One- and two-photon Jaynes–Cummings model with a Kerr term: bounds on ⟨σz⟩

A doublet (σz = ±1, σ₊ = σ₋† = |↑⟩⟨↓|) couples to an untruncated oscillator a. In units of a's quantum,
H = a†a + 0.1σz + 0.25a†²a² + 0.6(a²σ₊ + a†²σ₋) + 1.5(aσ₊ + a†σ₋).
Enclose ⟨σz⟩ in the lowest of the states that H connects to |1,↓⟩ (one quantum).

Bounds are rounded outwards (lower ones down, upper ones up), and pivots are rounded down. Widths come from the printed numbers.

a²σ₊ annihilates |1,↓⟩, and aσ₊ and a†²σ₋ alternately generate |1,↓⟩, |0,↑⟩, |2,↓⟩, |1,↑⟩, |3,↓⟩, …. In this chain d(n) = ⟨n|H|n⟩ and β(n) = ⟨n−1|H|n⟩², counting sites from 0.
|j+1,↓⟩: d(2j) = (j+1) − 0.1 + 0.25j(j+1) = 0.25j² + 1.25j + 0.9, β(2j) = 0.36j(j+1).
|j,↑⟩: d(2j+1) = 0.25j² + 0.75j + 0.1, β(2j+1) = 2.25(j+1).
Thus d = 0.9, 0.1, 2.4, 1.1, 4.4, 2.6, 6.9, 4.6, … and β = 0, 2.25, 0.72, 4.5, 2.16, 6.75, 4.32, 9, ….

The lowest state is a trial state for H + εσz, whose lowest level therefore obeys E(ε) ≤ E(0) + ε⟨σz⟩. So E(0) is needed from above, and E(±ε) from below. The state ψ = (131, −200, 118, −131, 51, −40, 13, −7, 2) has Σψ² = 92669 and Σdψ² = 15444.9 + 4000 + 33417.6 + 18877.1 + 11444.4 + 4160 + 1166.1 + 225.4 + 39.6 = 88775.1, and the links subtract 2(26200√2.25 + 23600√0.72 + 15458√4.5 + 6681√2.16 + 2040√6.75 + 520√4.32 + 91√9 + 14√7.2) ≥ 217254.1, so ⟨H⟩ ≤ (88775.1 − 217254.1)/92669 ≤ −1.3864. Its own value of σz, (−17161 + 40000 − 13924 + 17161 − 2601 + 1600 − 169 + 49 − 4)/92669 ≈ 0.269, is no bound.

For ε = 0.05, d(2j) = 0.25j² + 1.25j + 0.85 and d(2j+1) = 0.25j² + 0.75j + 0.15. For any weight q > 0, a link can lower the energy by at most qψ(n)² + (β/q)ψ(n−1)², by a completed square. So H ≥ diag R, with R(n) = d(n) − q(n) − β(n+1)/q(n+1) and q(0) = 0. The weights q(2j) = 1.5(j+1) and q(2j+1) = j+1 give, for n ≥ 1,
R(2j) = 0.25j² + 1.25j + 0.85 − 1.5(j+1) − 2.25 = 0.25j² − 0.25j − 2.9,
R(2j+1) = 0.25j² + 0.75j + 0.15 − (j+1) − 0.24(j+1) = 0.25j² − 0.49j − 1.09.
Beyond site 8, R(n) ≥ R(9) = 0.95 ≥ x = −1.3738, so there the pivots of H − x, eliminated inwards by p(n) = d(n) − x − β(n+1)/p(n+1), are at least q(n). From q(9) = 5, rounding down:
p(8): 11.2238 − 11.25/5 → 8.9738
p(7): 6.0238 − 7.2/8.9738 → 5.2214
p(6): 8.2238 − 9/5.2214 → 6.5001
p(5): 4.0238 − 4.32/6.5001 → 3.3591
p(4): 5.7238 − 6.75/3.3591 → 3.7143
p(3): 2.5238 − 2.16/3.7143 → 1.9422
p(2): 3.7238 − 4.5/1.9422 → 1.4068
p(1): 1.5238 − 0.72/1.4068 → 1.012
p(0): 2.2238 − 2.25/1.012 → 0.0004
All are positive, so E(0.05) ≥ −1.3738.

For ε = −0.05, d(2j) = 0.25j² + 1.25j + 0.95 and d(2j+1) = 0.25j² + 0.75j + 0.05. The same q gives R(2j) = 0.25j² − 0.25j − 2.8 and R(2j+1) = 0.25j² − 0.49j − 1.19. Beyond site 8, R(n) ≥ R(9) = 0.85 ≥ x = −1.4005, and from q(9) = 5:
p(8): 11.3505 − 11.25/5 → 9.1005
p(7): 5.9505 − 7.2/9.1005 → 5.1593
p(6): 8.3505 − 9/5.1593 → 6.606
p(5): 3.9505 − 4.32/6.606 → 3.2965
p(4): 5.8505 − 6.75/3.2965 → 3.8028
p(3): 2.4505 − 2.16/3.8028 → 1.8824
p(2): 3.8505 − 4.5/1.8824 → 1.4599
p(1): 1.4505 − 0.72/1.4599 → 0.9573
p(0): 2.3505 − 2.25/0.9573 → 0.0001
So E(−0.05) ≥ −1.4005.

Hence ⟨σz⟩ ≥ (−1.3738 + 1.3864)/0.05 = 0.252 and ⟨σz⟩ ≤ (−1.3864 + 1.4005)/0.05 = 0.282. With more digits in the energies:
last site kept | ε | lower | upper | width/range of σz
4 | ±0.1 | −0.98 | 0.69 | 0.84
4 | ±0.01 | −3.84 | 4.34 | 4.1
4 | ±0.001 | −40.6 | 41.1 | 41
8 | ±0.1 | 0.246 | 0.289 | 0.022
8 | ±0.01 | 0.256 | 0.279 | 0.012
8 | ±0.001 | 0.17 | 0.36 | 0.095
13 | ±0.1 | 0.247 | 0.288 | 0.021
13 | ±0.01 | 0.2655 | 0.2697 | 0.0021
13 | ±0.001 | 0.26742 | 0.26784 | 2.1e-4

The curvature −E″(0) ≈ 0.41 adds about 0.41|ε| to the width at small ε, while errors in the energies are divided by |ε|. From the row with last site 13 and ε = ±0.001, 0.26742 ≤ ⟨σz⟩ ≤ 0.26784.